Contact wells on a ring

(a) A particle on a ring of length 4 has H = −d²/dx² − Σgᵢδ(x − xᵢ) (ħ²/2m = 1), with g = (1/2, 2) at the points 0, 2. Enclose the lowest energy E₀.
(b) As in (a), with g = (2, 2).
(c) As in (a), with g = (3, 2).

Bounds are rounded outwards (lower ones down, upper ones up). Gaps and percentages come from the rounded numbers as printed.

(a) At fixed values v on the wells, the least ∫(ψ′² + κ²ψ²) is κv·Mv. A stretch of length L adds coth κL to M's diagonal at both ends and −1/sinh κL between them. So E₀ ≥ −κ² exactly when κM − diag g ≥ 0, and as no off-diagonal entry is positive it is enough that κ(Mv)ᵢ ≥ gᵢvᵢ for one positive v. Rational e^κ makes M rational.

κ = ln(7/2) gives (coth, 1/sinh) = (2417/2385, 392/2385) for L = 2. With v = (1, 1),
  (90/53) ln(7/2) ≥ 1/2, as (Mv)₁ = 4834/2385 − 784/2385 = 90/53
  (90/53) ln(7/2) ≥ 2, as (Mv)₂ = −784/2385 + 4834/2385 = 90/53
so E₀ ≥ −ln²(7/2) > −1.570.

κ = ln 3 gives (coth, 1/sinh) = (41/40, 9/40) for L = 2. With v = (1, 2),
  (23/20) ln 3 ≥ 1/2, as (Mv)₁ = 41/20 − 9/10 = 23/20
  (73/20) ln 3 ≥ 4, as (Mv)₂ = −9/20 + 41/10 = 73/20
so E₀ ≥ −ln²3 > −1.207.

κ = ln(11/4) gives (coth, 1/sinh) = (14897/14385, 3872/14385) for L = 2. Then v = (1, 2) has Mv = (14306/14385, 51844/14385), and κv·Mv = (14306/14385 + 103688/14385) ln(11/4) < 1/2 + 8 = Σgv². So E₀ ≤ −ln²(11/4) < −1.023.

So −1.207 ≤ E₀ ≤ −1.023, a gap of 17% of |E₀|. Numerically (uncertified) E₀ ≈ −1.1024. On the same scale the lower bounds −1.570 and −1.207 miss it by 42% and 9.5%, and the upper by 7.2%.

(b) κ = ln(10/3) gives (coth, 1/sinh) = (10081/9919, 1800/9919) for L = 2. With v = (1, 1),
  (182/109) ln(10/3) ≥ 2, as (Mv)₁ = 20162/9919 − 3600/9919 = 182/109
  (182/109) ln(10/3) ≥ 2, as (Mv)₂ = −3600/9919 + 20162/9919 = 182/109
so E₀ ≥ −ln²(10/3) > −1.450.

κ = ln 3 gives (coth, 1/sinh) = (41/40, 9/40) for L = 2. Then v = (1, 1) has Mv = (8/5, 8/5), and κv·Mv = (8/5 + 8/5) ln 3 < 2 + 2 = Σgv². So E₀ ≤ −ln²3 < −1.206.

So −1.450 ≤ E₀ ≤ −1.206, a gap of 17% of |E₀|. Numerically (uncertified) E₀ ≈ −1.4392. On the same scale the lower bound misses it by 0.75%, and the upper by 16%.

(c) κ = ln 5 gives (coth, 1/sinh) = (313/312, 25/312) for L = 2. With v = (2, 1),
  (601/156) ln 5 ≥ 6, as (Mv)₁ = 313/78 − 25/156 = 601/156
  (263/156) ln 5 ≥ 2, as (Mv)₂ = −25/78 + 313/156 = 263/156
so E₀ ≥ −ln²5 > −2.60.

κ = ln(9/2) gives (coth, 1/sinh) = (6577/6545, 648/6545) for L = 2. Then v = (2, 1) has Mv = (25012/6545, 10562/6545), and κv·Mv = (50024/6545 + 10562/6545) ln(9/2) < 12 + 2 = Σgv². So E₀ ≤ −ln²(9/2) < −2.26.

So −2.60 ≤ E₀ ≤ −2.26, a gap of 14% of |E₀|. Numerically (uncertified) E₀ ≈ −2.346. On the same scale the lower bound misses it by 11%, and the upper by 3.7%.